An angle-dependent inverse-square term in three dimensions

(a) In polar coordinates in three dimensions, let K = −∇² − 4/r + V(θ)/r² with V = 1 + cos θ (ħ²/2m = 1). Decide whether K is bounded below, and if so enclose its lowest energy E₀.
(b) As in (a), with V = 1 + 2 cos θ.
(c) As in (a), with V = 4 + 6 cos θ.

Bounds are rounded outwards (lower ones down, upper ones up). Gaps and percentages come from the rounded numbers as printed.

(a) Let Λ be the lowest level of the angular operator H = L² + V. The radial problem has Λ/r², so by Hardy's inequality K is bounded below if Λ > −1/4, and not if Λ < −1/4. The ground state of H has no node, so work among functions of θ alone. The angular Laplacian is Δψ = ψ″ + ψ′ cot θ, with weight sin θ. With c = cos θ ∈ [−1, 1], V = c + 1.

For real W(θ), integrating ‖ψ′ + Wψ‖² by parts gives H = A†A + U, with A = d/dθ + W and U = V + div W − W², where div W = W′ + W cot θ. As A†A ≥ 0, Λ ≥ inf U, and a number lies under U if the difference can be written with no negative term. With W = a sin θ, U = a²c² + (2a + 1)c + 1 − a², and inf U is largest near a = −0.431. For W = −(5/12) sin θ,
  div W = −5c/6 and W² = 25/144 − 25c²/144
  U = 25c²/144 + c/6 + 119/144
  U − 157/200 = 25c²/144 + c/6 + 149/3600 = (25/144)(c + 12/25)² + 1/720 ≥ 0
so Λ ≥ 157/200 = 0.785.

Take ψ = 1 − c/2, so that ψ′ = (1/2) sin θ. Averaging over the normalized measure, ⟨cⁿ⁺²⟩/⟨cⁿ⟩ = (n + 1)/(n + 3) and odd moments vanish, so ⟨c²⟩ = 1/3. Then
  norm = ⟨c²/4 − c + 1⟩ = 1/12 + 1 = 13/12
  kinetic = ⟨−c²/4 + 1/4⟩ = −1/12 + 1/4 = 1/6
  potential = ⟨c³/4 − 3c²/4 + 1⟩ = −1/4 + 1 = 3/4
and Λ ≤ (1/6 + 3/4)/(13/12) = 11/13 < 0.8462.

So K is bounded below. Its Friedrichs extension has E₀ = −16/(1 + 2√(Λ + 1/4))², which increases with Λ: E₀ ≥ −16/(1 + 2√(207/200))² > −1.7374 and E₀ ≤ −16/(1 + 2√(57/52))² < −1.6714.

So −1.7374 ≤ E₀ ≤ −1.6714, a gap of 3.9% of the binding energy. Numerically (uncertified) E₀ ≈ −1.67540. On the same scale the lower bound misses it by 3.7%, and the upper by 0.24%.

(b) With c = cos θ ∈ [−1, 1], V = 2c + 1.

With W = (bc + a) sin θ, U = b²c⁴ + 2abc³ + (a² − b² + 3b)c² + (−2ab + 2a + 2)c − a² − b + 1, and inf U is largest near a = −0.843 and b = −0.135. For W = (−23c/160 − 17/20) sin θ,
  div W = −69c²/160 − 17c/10 + 23/160 and W² = −529c⁴/25600 − 391c³/1600 − 17967c²/25600 + 391c/1600 + 289/400
  U = 529c⁴/25600 + 391c³/1600 + 6927c²/25600 + 89c/1600 + 337/800
  U − 33/80 = (c + 1)[(225/3584)(c + 28/75)² + c²(529c/25600 + 28839/179200)] ≥ 0
so Λ ≥ 33/80 = 0.4125.

Take ψ = 1 − 7c/8 + c²/4, so that ψ′ = (7/8 − c/2) sin θ. Averaging over the normalized measure, ⟨cⁿ⁺²⟩/⟨cⁿ⟩ = (n + 1)/(n + 3) and odd moments vanish, so ⟨c²⟩ = 1/3 and ⟨c⁴⟩ = 1/5. Then
  norm = ⟨c⁴/16 − 7c³/16 + 81c²/64 − 7c/4 + 1⟩ = 1/80 + 27/64 + 1 = 459/320
  kinetic = ⟨−c⁴/4 + 7c³/8 − 33c²/64 − 7c/8 + 49/64⟩ = −1/20 − 11/64 + 49/64 = 87/160
  potential = ⟨c⁵/8 − 13c⁴/16 + 67c³/32 − 143c²/64 + c/4 + 1⟩ = −13/80 − 143/192 + 1 = 89/960
and Λ ≤ (87/160 + 89/960)/(459/320) = 611/1377 < 0.4438.

So K is bounded below. Its Friedrichs extension has E₀ = −16/(1 + 2√(Λ + 1/4))², which increases with Λ: E₀ ≥ −16/(1 + 2√(53/80))² > −2.3170 and E₀ ≤ −16/(1 + 2√(3821/5508))² < −2.2514.

So −2.3170 ≤ E₀ ≤ −2.2514, a gap of 2.9% of the binding energy. Numerically (uncertified) E₀ ≈ −2.25351. On the same scale the lower bound misses it by 2.8%, and the upper by 0.094%.

(c) With c = cos θ ∈ [−1, 1], V = 6c + 4.

With W = (bc + a) sin θ, U = b²c⁴ + 2abc³ + (a² − b² + 3b)c² + (−2ab + 2a + 6)c − a² − b + 4, and inf U is largest near a = −1.79 and b = −0.336. For W = (−7c/20 − 9/5) sin θ,
  div W = −21c²/20 − 18c/5 + 7/20 and W² = −49c⁴/400 − 63c³/50 − 1247c²/400 + 63c/50 + 81/25
  U = 49c⁴/400 + 63c³/50 + 827c²/400 + 57c/50 + 111/100
  U − 9/10 = (c + 1)[(c + 1/2)²(49c/400 + 22387/28800) + (1369/5760)(c + 19/74)²] ≥ 0
so Λ ≥ 9/10 = 0.9.

Take ψ = 1 − 5c/2 + 2c², so that ψ′ = (5/2 − 4c) sin θ. Averaging over the normalized measure, ⟨cⁿ⁺²⟩/⟨cⁿ⟩ = (n + 1)/(n + 3) and odd moments vanish, so ⟨c²⟩ = 1/3 and ⟨c⁴⟩ = 1/5. Then
  norm = ⟨4c⁴ − 10c³ + 41c²/4 − 5c + 1⟩ = 4/5 + 41/12 + 1 = 313/60
  kinetic = ⟨−16c⁴ + 20c³ + 39c²/4 − 20c + 25/4⟩ = −16/5 + 13/4 + 25/4 = 63/10
  potential = ⟨24c⁵ − 44c⁴ + 43c³/2 + 11c² − 14c + 4⟩ = −44/5 + 11/3 + 4 = −17/15
and Λ ≤ (63/10 − 17/15)/(313/60) = 310/313 < 0.991.

So K is bounded below. Its Friedrichs extension has E₀ = −16/(1 + 2√(Λ + 1/4))², which increases with Λ: E₀ ≥ −16/(1 + 2√(23/20))² > −1.618 and E₀ ≤ −16/(1 + 2√(1553/1252))² < −1.536.

So −1.618 ≤ E₀ ≤ −1.536, a gap of 5.2% of the binding energy. Numerically (uncertified) E₀ ≈ −1.5807. On the same scale the lower bound misses it by 2.4%, and the upper by 2.8%.